Entropy of the lattice gas with at most two particles to a bond on the honeycomb lattice with third neighbours

The infinite honeycomb lattice with third neighbours has sites A and B in each cell (x,y). The bonds are A–B, A–B(−1,0), A–B(0,−1), A–B(−1,−1), A–B(−1,1), A–B(1,−1) and their translates, where a bare letter means cell 0. Each site holds n = 0 to 2 particles, and cᵢⱼ is 1 if nᵢ + nⱼ > 2 and otherwise 0. The Boltzmann weight has a factor (1 − cᵢⱼ) for each bond. Z sums these weights on a box of N sites with free boundaries. Bound p = lim (ln Z)/N, the entropy per site.

Bounds are rounded outwards (lower ones down, upper ones up). Gaps and percentages come from the printed numbers, unless stated otherwise.

Give the states 0, 1, 2 independent probabilities (1/2, 1/2, 0) on every site, which breaks no exclusion. No state has an entropy above p, so p ≥ 0.6931.

Order the sites by y, then x, then letter, and write the weight as a product of one factor W per site, which depends on that site and on a few earlier ones, its shield. Summing over the last site turns its W into a number R(shield), and so on backwards, so each site multiplies Z by between min R and max R. Moving a positive factor from some sites in one W to their translates in another leaves p unchanged, and can make R more even. Each site is numbered 0, and its shield 1, 2, … is the first k of its list, but always includes those before the semicolon, with which it interacts.
A: B(−1,0), B(1,−1), B(0,−1), B(−1,−1); A(1,−1), B(−2,0), B(2,−1), A(2,−1), A(−1,0)
B: A, A(1,−1); B(−1,0), B(2,−1), B(1,−1), B(0,−1), B(−2,0), A(2,−1), A(3,−1)
States that break an exclusion within the shield cannot occur, and are left out.

With nothing moved, only the sites that interact with site 0 matter.
A: W = (1 − c₀₁)(1 − c₀₂)(1 − c₀₃)(1 − c₀₄), so R(0000) = 3, R(0001) = R(0010) = R(0011) = R(0100) = R(0101) = R(0110) = R(0111) = R(1000) = R(1001) = R(1010) = R(1011) = R(1100) = R(1101) = R(1110) = R(1111) = 2, and otherwise R = 1.
B: W = (1 − c₀₁)(1 − c₀₂), so R(00) = 3, R(01) = R(10) = R(11) = 2, and otherwise R = 1.
Hence 1 × 1 ≤ e^(2p) ≤ 3 × 3, and 0.000 ≤ p ≤ 1.099.

At k = 2, move factors from 1 of A to 0 of B; 2 of A to 0 of B; 3 of A to 0 of B; 4 of A to 0 of B; 1 of B to 0 of A and 2 of B to 0 of A.
A: W = (1 − c₀₁)(1 − c₀₂)(1 − c₀₃)(1 − c₀₄) · (19/18)^(n₁² + n₂² + n₃² + n₄²) · (9/10)^(2n₀²). The 81 sums run from R(0002) = 1.241 to R(2222) = 2.375.
B: W = (1 − c₀₁)(1 − c₀₂) · (18/19)^(4n₀²) · (10/9)^(n₁² + n₂²), so R(00) = 1 + 0.806 + 0.421 = 2.227, R(01) = R(10) = 1.111 + 0.895 = 2.006, R(02) = R(20) = 1.524, R(11) = 1.235 + 0.994 = 2.229, R(12) = R(21) = 1.694, R(22) = 2.323.
Hence, rounding outwards, 1.241 × 1.524 ≤ e^(2p) ≤ 2.376 × 2.324, and 0.318 ≤ p ≤ 0.855.

Next, arbitrary moved factors are optimized for each side separately, the lower one by a local search. The upper bound is then the Markov entropy decomposition, which replaces the entropy per site by that of a site given its shield. Gaps are relative to Δ ≈ 0.699, the midpoint of the best bounds.
k | shield states | p ≥ | p ≤ | gap/Δ | time
2 | 90 | 0.693 | 0.810 | 17% | 0.3 s
3 | 99 | 0.693 | 0.763 | 10% | 0.4 s
4 | 135 | 0.693 | 0.763 | 10% | 0.5 s
5 | 219 | 0.693 | 0.718 | 3.6% | 0.5 s
6 | 567 | 0.693 | 0.714 | 3.0% | 1 s
7 | 1,701 | 0.693 | 0.707 | 2.0% | 6 s
8 | 2,874 | 0.693 | 0.707 | 2.0% | 13 s
9 | 4,592 | 0.693 | 0.705 | 1.7% | 40 s

Adding A(1,−1) for A and B(1,−1) for B at k = 5 divides the gap by 2.8, while adding B(2,−1) for B at k = 4 doesn't change it to the digits shown. The local search found no better lower bound with the larger shields, to the digits shown. No lower bound in the table beats the product state's, so the result is 0.6931 ≤ p ≤ 0.705. The Bethe approximation, 0.7018, is not excluded by the bounds. At k = 6, the upper bound is 1.099 with nothing moved, 0.810 with one-site factors, 0.724 with pairs, 0.715 with triples and 0.714 with four-site factors, as with all factors. Leaving one site that doesn't interact with site 0 out of a k = 6 shield raises the unrounded upper bound by these shares of Δ: for A, A(1,−1) 2.7%, B(−2,0) 0.34%; for B, B(−1,0) 3.0%, B(2,−1) 0.44%, B(1,−1) 2.9%, B(0,−1) 0.45%.

The local distribution that attains the k = 9 upper bound has, uncertified, ⟨nᵢ⟩ = 0.488, against 0.500 in the product state. With an added weight w^(nᵢ) for each site, w = 5/6 gives p ≤ 0.6201 and w = 6/5 gives p ≤ 0.7980. As p is convex in ln w, with slope ⟨nᵢ⟩, chords to p ≥ 0.6931 prove 0.40 ≤ ⟨nᵢ⟩ ≤ 0.58, averaged over sites.